A quantum dot of 14 unit cubes in three layers

Layer 1:
· · · · ·
· · · · ·
A · · · ·

Layer 2:
· · · B ·
· C D E F
G H I J ·

Layer 3:
· · · K ·
· L · M N
· · · · ·

Layers are stacked along z, with x to the right and y up the page. Bound the lowest eigenvalue λ of the continuum −∇² in the union of A to N, with ψ = 0 on its surface. How much does λ rise when one cube is removed?

Bounds, including those on each rise, are rounded outwards (lower ones down, upper ones up). Gaps and rises come from the printed bounds.

Enlarging the dot lowers λ, so the enclosing 5×3×3 box gives λ ≥ π²(1/25 + 1/9 + 1/9) ≥ 2.588. The ball of the same volume 14, with a radius just under 1.4952, lies lower too (Faber–Krahn), so λ ≥ π²/1.4952² ≥ 4.414. Along a wall-to-wall chord of length ℓ, the kinetic energy is at least π²/ℓ² per unit probability. Summed over the axis-parallel chords through a point, 1/ℓ² is 1/16 + 1/9 + 1/4 = 61/144 in E; 1/16 + 1/4 + 1/4 = 9/16 in C; 1/4 + 1/4 + 1/4 = 3/4 in M; 1/16 + 1/9 + 1 = 169/144 in J; 1/16 + 1/4 + 1 = 21/16 in D, F, G, H and I; 1/9 + 1/4 + 1 = 49/36 in B; and no less in A, K, L and N. So λ ≥ 61π²/144 ≥ 4.180.

A plane section, which costs at least its own lowest level (certified separately), can replace two of the chords. Each cube then pays for its section and for the chord normal to it.

normal | sections and their lower bounds | a cheapest cube | λ ≥
x | BEJKM 4.69; CHL 9.58; AG, DI, FN 12.33 | E: 4.69 + π²/16 | 5.30
y | CDEFLMN 4.69; AGHIJ 9.31; BK 12.33 | E: 4.69 + π²/9 | 5.78
z | BCDEFGHIJ 3.30; KMN 9.58; A, L 19.73 | B: 3.30 + π²/4 | 5.76

The inscribed 3×2×1 box CDEHIJ gives λ ≤ 49π²/36 ≤ 13.44. A better trial state mixes the normalized ground states of four boxes, each extended by zero: u₁ on CDEHIJ (3×2×1, level 13.44), u₂ on BEKM (1×2×2, level 14.81), u₃ on EFMN (2×1×2, level 14.81) and u₄ on BEJ (1×3×1, level 20.84). Where they overlap, (∫uᵢuⱼ, ∫∇uᵢ·∇uⱼ) is (0.0684, 0.0751) for u₁u₂; (0.0671, 0.0973) for u₁u₃; (0.290, 3.51) for u₁u₄; (0.360, 2.67) for u₂u₃; (0.486, 6.54) for u₂u₄; (0.258, 1.56) for u₃u₄. These are rounded to the safe side, and ψ = 10u₁ + 8u₂ + 9u₃ + u₄ has ∫ψ² ≥ 339.082 and ∫|∇ψ|² ≤ 4129.22, so λ ≤ 12.18.

Hersch's method gives each shared face its own number p, and adds p∫ψ² over that face to the energy on one side and −p∫ψ² on the other, which changes nothing in total. Each cube then separates into intervals with these Robin coefficients at their ends (∞ at walls), and λ is at least the lowest cube's level. The table gives each interval's two coefficients and its ground state, with rounded constants and coordinates measured within the cube, and adds up the exact levels, each rounded down.

cube | x ends: ground state | y | z | level ≥
A | (∞, ∞): sin(πx) | (∞, ∞): sin(πy) | (∞, −3.1): sinh(3.09z) | 9.86 + 9.86 − 9.54 = 10.18
B | (∞, ∞): sin(πx) | (−1.8, ∞): sinh(1.68(1−y)) | (∞, 0.1): sin(1.63z) | 9.86 − 2.82 + 2.66 = 9.70
C | (∞, −0.7): sin(0.921x) | (0.3, ∞): sin(1.74(1−y)) | (∞, 3.1): sin(2.47z) | 0.84 + 3.03 + 6.09 = 9.96
D | (0.7, −1.9): cosh(1.94x + 0.38) | (0.8, ∞): sin(1.96(1−y)) | (∞, ∞): sin(πz) | −3.76 + 3.83 + 9.86 = 9.93
E | (1.9, 1.8): cos(1.67x − 0.85) | (2.1, 1.8): cos(1.70y − 0.89) | (∞, 1): sin(2.03z) | 2.79 + 2.89 + 4.11 = 9.79
F | (−1.8, ∞): sinh(1.68(1−x)) | (∞, ∞): sin(πy) | (∞, 0.2): sin(1.69z) | −2.82 + 9.86 + 2.85 = 9.89
G | (∞, −2.5): sinh(2.46x) | (∞, ∞): sin(πy) | (3.1, ∞): sin(2.47(1−z)) | −6.08 + 9.86 + 6.09 = 9.87
H | (2.5, −1.4): sinh(1.34x + 0.60) | (∞, −0.3): sin(1.35y) | (∞, ∞): sin(πz) | −1.81 + 1.82 + 9.86 = 9.87
I | (1.4, −0.9): sinh(0.809x + 0.66) | (∞, −0.8): sin(0.759y) | (∞, ∞): sin(πz) | −0.66 + 0.57 + 9.86 = 9.77
J | (0.9, ∞): sin(1.99(1−x)) | (∞, −2.1): sinh(2.03y) | (∞, ∞): sin(πz) | 3.97 − 4.12 + 9.86 = 9.71
K | (∞, ∞): sin(πx) | (−1.7, ∞): sinh(1.55(1−y)) | (−0.1, ∞): sin(1.50(1−z)) | 9.86 − 2.42 + 2.26 = 9.70
L | (∞, ∞): sin(πx) | (∞, ∞): sin(πy) | (−3.1, ∞): sinh(3.09(1−z)) | 9.86 + 9.86 − 9.54 = 10.18
M | (∞, 1.6): sin(2.20x) | (∞, 1.7): sin(2.22y) | (−1, ∞): (1−z) | 4.83 + 4.94 = 9.77
N | (−1.6, ∞): sinh(1.43(1−x)) | (∞, ∞): sin(πy) | (−0.2, ∞): sin(1.43(1−z)) | −2.04 + 9.86 + 2.05 = 9.87

Hence λ ≥ 9.70, set by B and K, which beats the planes' 5.78. Subdividing tightens this. Each row below uses the optimal p on its grid for the lower bound, and Rayleigh–Ritz with piecewise triquadratic functions for the upper one. Graded parts grow as 1:3:5 from both ends.

parts per side | numbers p | functions | lower | upper | gap/upper | time
1 | 17 | 35 | 9.80 | 11.24 | 13% | 8 ms
2 equal | 236 | 543 | 10.12 | 11.03 | 8.3% | 30 ms
4 equal | 2288 | 5663 | 10.48 | 10.93 | 4.1% | 0.4 s
4 graded | 2288 | 5663 | 10.60 | 10.90 | 2.8% | 0.4 s
6 graded | 8172 | 20735 | 10.72 | 10.88 | 1.5% | 3.6 s

Removing a cube can only raise λ. The same method encloses the new level, here for seven of the cubes, favouring the well-occupied ones, beside the (uncertified) probability that each held before. Rises are measured from [10.72, 10.88].

removed | probability | lower | upper | rise
B | 6.7% | 12.01 | 12.29 | 10% to 15%
C, which cuts off L | 0.4% | 10.63 | 10.94 | at most 2.1%
E, which cuts off BFKMN | 44% | 13.54 | 13.74 | 24% to 29%
F | 6.7% | 11.99 | 12.26 | 10% to 15%
J | 4.1% | 11.44 | 11.70 | 5.1% to 9.2%
K | 5.0% | 11.61 | 11.91 | 6.7% to 12%
M | 20% | 12.80 | 12.93 | 17% to 21%